An infinite chain with unequal bonds of PbSn, with a cell of 11.9 bohr and model ions

The chain runs along x with period a = 11.9 bohr, and each cell holds Pb at (0, 0, 0) and Sn at (0.4, 0, 0), given as (x/a, y, z) with y and z in bohr. The atoms are clamped model ions, with Z = 4, r_c = 1.15 for Pb, and Z = 4, r_c = 1.1 for Sn. They repel as point charges, and attract an electron by −Z[erf(2r/r_c + 2) + erf(2r/r_c − 2)]/2r. Electrons, N = 8 per cell, move in all of three-dimensional space with kinetic energy p²/2 and repulsion 1/r (atomic units). Bound the ground-state energy per cell, e, in the limit of long periodic supercells. Then do the same for a second geometry (zigzag chain), with N = 8. That chain runs along x with period a = 9 bohr, and each cell holds Pb at (0, 1.35, 0) and Sn at (1/2, −1.35, 0), given as (x/a, y, z) with y and z in bohr.

Bounds are rounded outwards (lower ones down, upper ones up). Gaps, percentages and bounds on energy differences come from the printed numbers.

From below. Replace the repulsion by erf(r/s)/r with s = 2.3, which is smaller and has a positive Fourier transform. Its energy then lies above its tangent at any reference charge (Onsager). Neutralize each ion by Gaussian clouds ∝ exp(−r²/w²), with the charges Pb 4 (w = 2.3); Sn 4 (w = 2.2). The electrons become independent, and a cloud of charge q adds q erf(r/√(w² + s²))/r to its ion's potential, which makes it short-ranged:

r | 0.7 | 1 | 3 | 4 | 6
Pb | 0.60 | −0.079 | −0.26 | −0.082 | −0.0061
Sn | 0.53 | −0.22 | −0.24 | −0.076 | −0.0051

The constants per cell are −N/(s√π) = −1.962 for the electrons' self-energy, −4.599 for the clouds', and 0.314 from the leftover repulsions Σqq′ erfc(d/√(w² + w′² + s²))/d between sites at distance d. They come from these pairs, at unrounded d:

pair | d | number per cell | energy
Pb–Sn | 4.760 | 1 | 0.291
Pb–Sn | 7.140 | 1 | 0.023
others | – | – | 5×10⁻⁵

Neumann walls can only lower the levels, so cut space at a centred tube of cross-section 12 × 12. Outside it the potential exceeds −0.012, so nothing there lies below the Fermi level, −0.125. Each screened ion's potential is negative from the walls on, so adding its mirror images lowers the potential inside and makes it periodic. Those bands are certified with 2696 cosine and plane waves, where a Schur complement for the others costs 0.0015, and on 14 k-points, where concavity in k costs 0.0014. With both allowances they sum to at least −1.944, and the occupied ones, with all but the farthest waves' part of that complement, are:

band | parity | near k = 0 | sampled range | electrons | energy
1 | even in y, even in z | −0.431 | −0.431 to −0.428 | 2 | −0.858
2 | even in y, even in z | −0.253 | −0.282 to −0.253 | 2 | −0.537
3 | even in y, even in z | −0.172 | −0.172 to −0.098 | 1.14 | −0.180
4 | even in y, odd in z | −0.131 | −0.131 to −0.122 | 1.43 | −0.183
5 | odd in y, even in z | −0.131 | −0.131 to −0.122 | 1.43 | −0.183
The energies total −1.941. Concavity, the farthest waves and rounding take off another 0.003.

From above. Take Bloch orbitals that vanish on the walls (2255 waves, periodic parts frozen around each of 5 k-points). Confining the electric field to the tube can only raise its energy (Thomson), which bounds the electrostatics by an Ewald sum over mirror images, whose cores only repel. The freezing damps exchange at separation r by no more than a factor 1 − (r/32)², and what lies beyond is negative and dropped.

trial state | kinetic | ions and Hartree ≤ | exchange ≤ | e ≤ | time
unpolarized | 2.055 | −7.032 | −1.566 | −6.54 | 3 s

The lower bound depends on the clouds as follows, each with its own s. The sums list the three constants in the order above, and gaps are relative to the trial state's exchange energy.

clouds | s | constants + bands | e ≥ | gap to −6.54, over 1.566 | time
points (w = 0) | 3.2 | −1.410 − 5.642 + 0.123 − 1.905 | −8.84 | 147% | 9 s
Pb 4 (w = 2.3); Sn 4 (w = 2.2) | 2.3 | −1.962 − 4.599 + 0.314 − 1.944 | −8.20 | 106% | 7 s

At fixed clouds, s trades two losses, measured here in the best trial state: the dropped repulsion erfc(r/s)/r, mirror images included, and the energy of the density's fluctuations about its mean.

s | dropped repulsion | fluctuations | constants + bands | e ≥
1 | 0.140 | 3.07 | −4.514 − 5.415 + 0.152 − 0.375 | −10.16
1.6 | 0.358 | 1.52 | −2.821 − 5.070 + 0.208 − 0.879 | −8.57
2.3 | 0.721 | 0.824 | −1.962 − 4.599 + 0.314 − 1.944 | −8.20
2.9 | 1.09 | 0.544 | −1.556 − 4.194 + 0.439 − 3.053 | −8.37
3.4 | 1.43 | 0.406 | −1.328 − 3.877 + 0.567 − 4.012 | −8.65

The walls can also be moved in. The spreads are the electrons' uncertified rms y and z.

tube | potential outside ≥ | e ≥ (Neumann) | spread | e ≤ (Dirichlet) | spread
7 × 7 | −0.29 | −9.00 | some at the floor | −5.91 | 1.31, 1.28
10 × 10 | −0.045 | −8.24 | 1.68, 1.68 | −6.47 | 1.58, 1.48
12 × 12 | −0.012 | −8.20 | 1.65, 1.65 | −6.54 | 1.66, 1.66

So −8.20 ≤ e ≤ −6.54, a gap of 0.208 per electron. Per cell it is 106% of the trial exchange energy and 25% of the upper bound's size. Narrowing the tube to 7 × 7 costs 0.80 below and 0.63 above, and there the proved floor outside, which is not sharp, limits the Fermi level. At s = 2.3 the two losses make up 43.4% and 49.6% of the gap, and the band sum's allowances 0.2%, which leaves 6.8% for the rest.

The second chain. With s = 2.2 and the clouds Pb 4 (w = 2.3); Sn 4 (w = 2.2), the pair terms include 0.336 from 2 Pb–Sn at 5.248, 0.002 from 1 Pb–Pb at 9.000 and 0.001 from 1 Sn–Sn at 9.000. In a tube of 15 × 12, the floor outside is −0.0094 and the bands fill to −0.0961:

band | parity | near k = 0 | sampled range | electrons | energy
1 | even in z | −0.407 | −0.407 to −0.361 | 2 | −0.778
2 | even in z | −0.226 | −0.338 to −0.226 | 2 | −0.563
3 | even in z | −0.181 | −0.181 to −0.124 | 2 | −0.311
4 | odd in z | −0.124 | −0.124 to −0.077 | 1.56 | −0.177
5 | even in z | −0.076 | −0.112 to −0.059 | 0.44 | −0.047
The energies total −1.876. Concavity, the farthest waves and rounding take off another 0.004.

trial state | kinetic | ions and Hartree ≤ | exchange ≤ | e ≤ | time
unpolarized | 2.076 | −7.079 | −1.632 | −6.63 | 2 s

clouds | s | constants + bands | e ≥ | gap to −6.63, over 1.632 | time
points (w = 0) | 3.1 | −1.456 − 5.824 + 0.102 − 1.761 | −8.94 | 142% | 6 s
Pb 4 (w = 2.3); Sn 4 (w = 2.2) | 2.2 | −2.052 − 4.668 + 0.339 − 1.880 | −8.27 | 100% | 4 s

s | dropped repulsion | fluctuations | constants + bands | e ≥
0.99 | 0.145 | 3.05 | −4.559 − 5.420 + 0.159 − 0.384 | −10.21
1.5 | 0.335 | 1.63 | −3.009 − 5.134 + 0.214 − 0.791 | −8.72
2.2 | 0.711 | 0.848 | −2.052 − 4.668 + 0.339 − 1.880 | −8.27
2.8 | 1.12 | 0.545 | −1.612 − 4.260 + 0.497 − 3.048 | −8.43
3.3 | 1.49 | 0.398 | −1.368 − 3.939 + 0.663 − 4.092 | −8.74

tube | potential outside ≥ | e ≥ (Neumann) | spread | e ≤ (Dirichlet) | spread
10 × 7 | −0.27 | −8.92 | some at the floor | −6.19 | 1.99, 1.26
13 × 10 | −0.040 | −8.29 | 2.04, 1.69 | −6.59 | 2.07, 1.55
15 × 12 | −0.0094 | −8.27 | 2.00, 1.68 | −6.63 | 2.11, 1.61

So −8.27 ≤ e ≤ −6.63, a gap of 0.205 per electron. Per formula unit, the second energy minus the first lies between −1.73 and 1.57, though the upper bounds alone differ by −0.09.